Three lower bounds compared for a Hulthén potential with exponential terms

(a) A particle in three dimensions has H = −∇² + V with V = −1/(e^r − 1) − 10e^(−r) + 10e^(−2r) (ħ²/2m = 1). E₀ is its lowest energy. Bound E₀ by a solvable potential, by a factorization and by Temple's inequality.
(b) As in (a), with V = −1/(e^r − 1) − 16e^(−r) + 10e^(−2r).

Bounds are rounded outwards (lower ones down, upper ones up), and energy variances are rounded up. Gaps, percentages and ratios of misses come from the rounded numbers as printed.

(a) The ground state has no node, so work among s states. On u = rψ, with u(0) = 0, H acts as −u″ + Vu. Put z = 1 − e^(−r) ∈ (0, 1), so that z′ = 1 − z and V = −1/z + 1 − 10z + 10z².

The Hulthén potential V₀ = −2/z has levels eₙ = −(2 + (n + 1)²)²/(2n + 2)² while (n + 1)² < 2, and a continuum from −2. Since
  z(V − V₀ − 1/4) = 1 + 3z/4 − 10z² + 10z³ = (z − 5/8)²(39/16 + 10z) + (1/16)(z − 7/8)² ≥ 0
min–max gives E₀ ≥ −9/4 + 1/4 = −2.

For real W(r), integrating ‖u′ + Wu‖² by parts gives H = A†A + U, with A = d/dr + W and U = V + W′ − W² (it is enough to treat u that vanish near r = 0). As A†A ≥ 0, E₀ ≥ inf U, and a number lies under U if the difference can be written with no negative term. With W = a/z + bz, U = −(a² + a)/z² + (a − 1)/z − 2ab + b + 1 − (b + 10)z + (10 − b²)z², and inf U is largest near a = −0.821 and b = 1.92. For W = 15z/8 − 13/(16z),
  W′ = 13/(16z²) − 13/(16z) + 15/8 − 15z/8 and W² = 169/(256z²) − 195/64 + 225z²/64
  U = 39/(256z²) − 29/(16z) + 379/64 − 95z/8 + 415z²/64
  z²(U + 3/2) = 39/256 − 29z/16 + 475z²/64 − 95z³/8 + 415z⁴/64 = (415/64)(z² − 76z/83 + 3/20)² + (5/132)(z − 33/80)² + 679z²/350592 ≥ 0
so E₀ ≥ −3/2 = −1.5.

Let E₁ be the bottom of the rest of the spectrum in this sector. The Hulthén potential V₀ = −5/z has levels eₙ = −(5 + (n + 1)²)²/(2n + 2)² while (n + 1)² < 5, and a continuum from −5. Since
  z(V − V₀ − 13/3) = 4 − 10z/3 − 10z² + 10z³ = (z − 4/5)²(6 + 10z) + (4/25 − 2z/15) ≥ 0
min–max gives E₁ ≥ −81/16 + 13/3 = −35/48 > −3/4. If E₁ ≥ ρ, then (H − E₀)(H − ρ) ≥ 0, so a state of mean energy η < ρ and variance σ² gives Temple's bounds η − σ²/(ρ − η) ≤ E₀ ≤ η.

For u = φ = z e^(−r/2), (H + 5/4)u = (1/z − 10z + 10z²)φ. Averaging over the normalized φ², ⟨zⁿ⁺¹⟩/⟨zⁿ⟩ = (n + 3)/(n + 4), so ⟨1/z²⟩ = 3, ⟨1/z⟩ = 3/2, ⟨z⟩ = 3/4, ⟨z²⟩ = 3/5, ⟨z³⟩ = 1/2 and ⟨z⁴⟩ = 3/7. Then
  (u, (H + 5/4)u) = ⟨1/z − 10z + 10z²⟩ = 3/2 − 15/2 + 6 = 0
  ‖(H + 5/4)u‖² = ⟨1/z² − 20 + 20z + 100z² − 200z³ + 100z⁴⟩ = 3 − 20 + 15 + 60 − 100 + 300/7 = 6/7
so η = −5/4 and σ² = 6/7. Thus E₀ ≥ −5/4 − (6/7)/(−3/4 + 5/4) = −83/28 > −2.965.

So −1.500 ≤ E₀ ≤ −1.250, a gap of 18% of the binding energy. Numerically (uncertified) E₀ ≈ −1.3963. On the same scale the lower bounds −2.000, −1.500 and −2.965 miss it by 43%, 7.4% and 112%, and the upper by 10%. Here the factorization comes 0.6037/0.1037 ≈ 5.8 times closer than the solvable potential.

(b) Put z = 1 − e^(−r) ∈ (0, 1), so that z′ = 1 − z and V = −1/z − 5 − 4z + 10z².

The Hulthén potential V₀ = −3/z has levels eₙ = −(3 + (n + 1)²)²/(2n + 2)² while (n + 1)² < 3, and a continuum from −3. Since
  z(V − V₀ + 3/5) = 2 − 22z/5 − 4z² + 10z³ = 10z(z − 3/5)² + 8(z − 1/2)² ≥ 0
min–max gives E₀ ≥ −4 − 3/5 = −23/5.

With W = a/z + b + kz, U = −(a² + a)/z² + (−2ab + a − 1)/z − 2ak − b² + k − 5 − (2bk + k + 4)z + (10 − k²)z², and inf U is largest near a = −0.917, b = 0.482 and k = 2.23. For W = −11/(12z) + 1/2 + 13z/6,
  W′ = 11/(12z²) − 11/(12z) + 13/6 − 13z/6 and W² = 121/(144z²) − 11/(12z) − 67/18 + 13z/6 + 169z²/36
  U = 11/(144z²) − 1/z + 8/9 − 25z/3 + 191z²/36
  z²(U + 11/3) = 11/144 − z + 41z²/9 − 25z³/3 + 191z⁴/36 = (z − 1/5)²[(191/36)(z − 559/955)² + 1549/372450] + (12/325)(z − 37/120)² ≥ 0
so E₀ ≥ −11/3 > −3.67.

The Hulthén potential V₀ = −7/z has levels eₙ = −(7 + (n + 1)²)²/(2n + 2)² while (n + 1)² < 7, and a continuum from −7. Since
  z(V − V₀ − 28/5) = 6 − 53z/5 − 4z² + 10z³ = 10z(z − 3/4)² + 11(z − 59/80)² + 109/6400 ≥ 0
min–max gives E₁ ≥ −121/16 + 28/5 = −157/80 > −2.

For u = φ = z e^(−3r/4), (H + 129/16)u = (3/(2z) − 4z + 10z²)φ. Averaging over the normalized φ², ⟨zⁿ⁺¹⟩/⟨zⁿ⟩ = 2(n + 3)/(2n + 9), so ⟨1/z²⟩ = 35/8, ⟨1/z⟩ = 7/4, ⟨z⟩ = 2/3, ⟨z²⟩ = 16/33, ⟨z³⟩ = 160/429 and ⟨z⁴⟩ = 128/429. Then
  (u, (H + 129/16)u) = ⟨3/(2z) − 4z + 10z²⟩ = 21/8 − 8/3 + 160/33 = 423/88
  ‖(H + 129/16)u‖² = ⟨9/(4z²) − 12 + 30z + 16z² − 80z³ + 100z⁴⟩ = 315/32 − 12 + 20 + 256/33 − 12800/429 + 12800/429 = 27035/1056
so η = −129/16 + 423/88 = −573/176 and σ² = 27035/1056 − (423/88)² < 2.5. Thus E₀ ≥ −573/176 − 2.5/(−2 + 573/176) > −5.25.

So −3.67 ≤ E₀ ≤ −3.25, a gap of 12% of the binding energy. Numerically (uncertified) E₀ ≈ −3.573. On the same scale the lower bounds −4.60, −3.67 and −5.25 miss it by 29%, 2.7% and 47%, and the upper by 9.0%. Here the factorization comes 1.027/0.097 ≈ 11 times closer than the solvable potential.